A particle in a floor plan of ten rectangles

· · A · ·
· B C · D
· E F G H
I J · · ·

The columns are 3, 3, 1, 2 and 1 wide, and the rows, from the top, 1, 1, 2 and 4 high. Bound the lowest eigenvalue λ of the continuum −∇² in the lettered region, with ψ = 0 on its walls. Then bound the probabilities of some well-occupied rectangles.

Bounds, including those on probabilities, are rounded outwards (lower ones down, upper ones up). Gaps and the probabilities' ranges come from the printed bounds.

Enlarging the region lowers λ, so the enclosing 10×8 box gives λ ≥ π²(1/100 + 1/64) ≥ 0.2529. Rounding it into a disc of the same area 44 also lowers it (Faber–Krahn), so λ ≥ 2.4048²π/44 ≥ 0.4129. Along a wall-to-wall chord of length ℓ, the kinetic energy is at least π²/ℓ² per unit probability. Summed over the axis-parallel chords through a point, 1/ℓ² is 1/49 + 1/49 = 2/49 in E; 1/49 + 1/36 = 85/1764 in J; 1/49 + 1/16 = 65/784 in B and F; 1/36 + 1/16 = 13/144 in I; 1/16 + 1/16 = 1/8 in C; 1/49 + 1/9 = 58/441 in H; and no less in A, D and G. So λ ≥ 2π²/49 ≥ 0.4028.

The inscribed 6×4 rectangle IJ gives λ ≤ 13π²/144 ≤ 0.8911. A better trial state mixes the normalized ground states of two rectangles, each extended by zero: u₁ on IJ (6×4, level 0.8911) and u₂ on BEJ (3×7, level 1.299). Where they overlap, (∫uᵢuⱼ, ∫∇uᵢ·∇uⱼ) is (0.418, 0.199) for u₁u₂. These are rounded to the safe side, and ψ = 10u₁ + 3u₂ has ∫ψ² ≥ 134.08 and ∫|∇ψ|² ≤ 112.741, so λ ≤ 0.8409.

Hersch's method gives each shared edge its own number p, and adds p∫ψ² over that edge to the energy on one side and −p∫ψ² on the other, which changes nothing in total. Each rectangle then separates into intervals with these Robin coefficients at their ends (∞ at walls), and λ is at least the lowest rectangle's level. The table gives each interval's two coefficients and its ground state, with rounded constants and coordinates measured within the rectangle, and adds up the exact levels, each rounded down.

rectangle | x ends: ground state | y ends: ground state | level ≥
A | (∞, ∞): sin(πx) | (−3.04, ∞): sinh(3.03(1−y)) | 9.869 − 9.155 = 0.714
B | (∞, 0.13): sin(0.595x) | (−0.88, ∞): sin(0.593(1−y)) | 0.354 + 0.351 = 0.705
C | (−0.13, ∞): sin(1.48(1−x)) | (−1.32, 3.04): sinh(1.23(1−y) + 0.43) | 2.200 − 1.506 = 0.694
D | (∞, ∞): sin(πx) | (−3.04, ∞): sinh(3.03(1−y)) | 9.869 − 9.155 = 0.714
E | (∞, 0.93): sin(0.809x) | (−0.28, 0.88): sin(0.195(2−y) + 0.22) | 0.653 + 0.038 = 0.691
F | (−0.93, 1.33): sinh(0.862(1−x) + 0.77) | (∞, 1.32): sin(1.20y) | −0.743 + 1.443 = 0.700
G | (−1.33, 1.36): sinh(1.33(2−x) + 2.2) | (∞, ∞): sin(πy/2) | −1.769 + 2.467 = 0.698
H | (−1.36, ∞): sinh(1.08(1−x)) | (∞, 3.04): sin(1.36y) | −1.161 + 1.850 = 0.689
I | (∞, −0.26): sin(0.265x) | (∞, ∞): sin(πy/4) | 0.070 + 0.616 = 0.686
J | (0.26, ∞): sin(0.650(3−x)) | (∞, 0.28): sin(0.517y) | 0.422 + 0.267 = 0.689

Hence λ ≥ 0.686, set by I. Subdividing tightens this. Each row below uses the optimal p on its grid for the lower bound, and Rayleigh–Ritz with piecewise biquadratic functions for the upper one. Graded parts grow as 1:3:5:… from both ends.

parts per side | numbers p | functions | lower | upper | gap/upper | time
1 | 10 | 21 | 0.689 | 0.794 | 13% | 20 ms
2 equal | 60 | 121 | 0.728 | 0.782 | 6.9% | 30 ms
4 equal | 280 | 561 | 0.752 | 0.777 | 3.2% | 50 ms
8 equal | 1200 | 2401 | 0.764 | 0.775 | 1.4% | 0.2 s
8 graded | 1200 | 2401 | 0.7683 | 0.7736 | 0.69% | 0.1 s
16 graded | 4960 | 9921 | 0.7719 | 0.7735 | 0.21% | 0.5 s

The certificate's 0.686 closes 76% of the gap between Faber–Krahn's 0.4129 and the upper bound 0.7735.

Add a potential ±v where the ground state has probability P. As a trial state it gives λ(±v) ≤ λ ± vP, so with λ ≤ 0.7735, Hersch's lower bounds on λ(+v) and λ(−v) confine P.

place | v | λ(+v) ≥ | λ(−v) ≥ | proved range of P | best trial state
J | 0.1 | 0.8259 | 0.7120 | 52.4% to 61.5% | 57.0%
I | 0.1 | 0.8007 | 0.7358 | 27.2% to 37.7% | 32.6%
E | 0.1 | 0.7794 | 0.7600 | 5.9% to 13.5% | 9.4%